Is there a gap in a four-state chain with the moves 03 ↔ 12, 10 ↔ 20 and 13 ↔ 32?

Each site of an infinite chain has the states |0⟩, |1⟩, |2⟩, |3⟩, and H = Σhᵢ, where hᵢ acts on 2 consecutive sites as P₁ + P₂ + P₃, with orthogonal projectors on
P₁: 3|03⟩ − 2|12⟩
P₂: 2|10⟩ − 3|20⟩
P₃: |13⟩ − |32⟩
Bound Δ, the infimum of the positive spectrum over all finite defects and domain walls between zero-energy states.

Lower bounds on the levels εₘ are rounded down.

The moves conserve the count N(1) + N(2) + 2N(3). Up to period 3, the repeating patterns on which no term acts are 0, 1, 2, 3 and 023.

On 3 sites, h₁+h₂ splits the strings on which it acts into connected classes:
003 012 (and 12 more with this spectrum): [[9,−6], [−6,4]]/13, eigenvalues 0, 1
013 032 122 (and 1 more with this spectrum): [[13,−13,0], [−13,31,−12], [0,−12,8]]/26, characteristic polynomial x(26x² − 52x + 17), eigenvalues 0, (26 − 3√26)/26, (26 + 3√26)/26
030 110 120: [[9,0,−6], [0,4,−6], [−6,−6,13]]/13, eigenvalues 0, 7/13, 19/13
103 112 203 212: [[13,−6,−6,0], [−6,4,0,0], [−6,0,18,−6], [0,0,−6,4]]/13, characteristic polynomial x(x − 1)(13x² − 26x + 4), eigenvalues 0, (13 − 3√13)/13, 1, (13 + 3√13)/13
113 132 322: [[1,−1,0], [−1,2,−1], [0,−1,1]]/2, eigenvalues 0, 1/2, 3/2

Lower bounds. Let εₘ be the least nonzero level of m consecutive terms with open ends. Terms more than 1 apart commute, so their products are ≥ 0, and ‖h‖ ≤ 1. Squaring the block and adding its translates, as Knabe did, then gives Δ ≥ (mεₘ − 1)/(m − 1), which no length below makes positive. A semidefinite program also looks for a γ for which H² − γH splits into positive m-term pieces and positive distant products, so Δ ≥ γ.
m | largest matrix | εₘ ≥ | in the class of | unknowns in the program | γ | seconds
2 | 4 | 0.1679 | 103 | 3 | fails (≈ −0.35) | 0.02
3 | 6 | 0.0485 | 1030 | 31 | fails (≈ −0.097) | 0.07
4 | 12 | 0.0309 | 10303 | 235 | fails (≈ −0.052) | 0.3
5 | 20 | 0.0140 | 103030 | – | not run | 0.3

Upper bounds. H maps a finite defect in such patterns only to other shapes and positions of it, and any positive level among these is at least Δ (z is the Bloch phase per step, tried at ±1). A search of hundreds of defects for low levels gave these examples:
- …000 333… and …000 12 333… form a closed class, which stays in place. On it 13H = [[9,−6], [−6,4]]. Here there is 1 zero mode, and the next level is 1.
- …000 3 000…, …000 12 000… and …000 11 000… form a closed class, which stays in place. On it 13H = [[9,−6,0], [−6,13,−6], [0,−6,4]]. Here there is 1 zero mode, and the next level is 7/13.
- …111 3 222… only hops, in steps of 1. On it 2H = 2 − z − z⁻¹. Its rank is 0 at z = 1 but 1 at z = −1. So a band rises continuously from zero, as about 0.50 times the squared change in wave number.

Hence Δ = 0, and no block of any length could give a positive bound.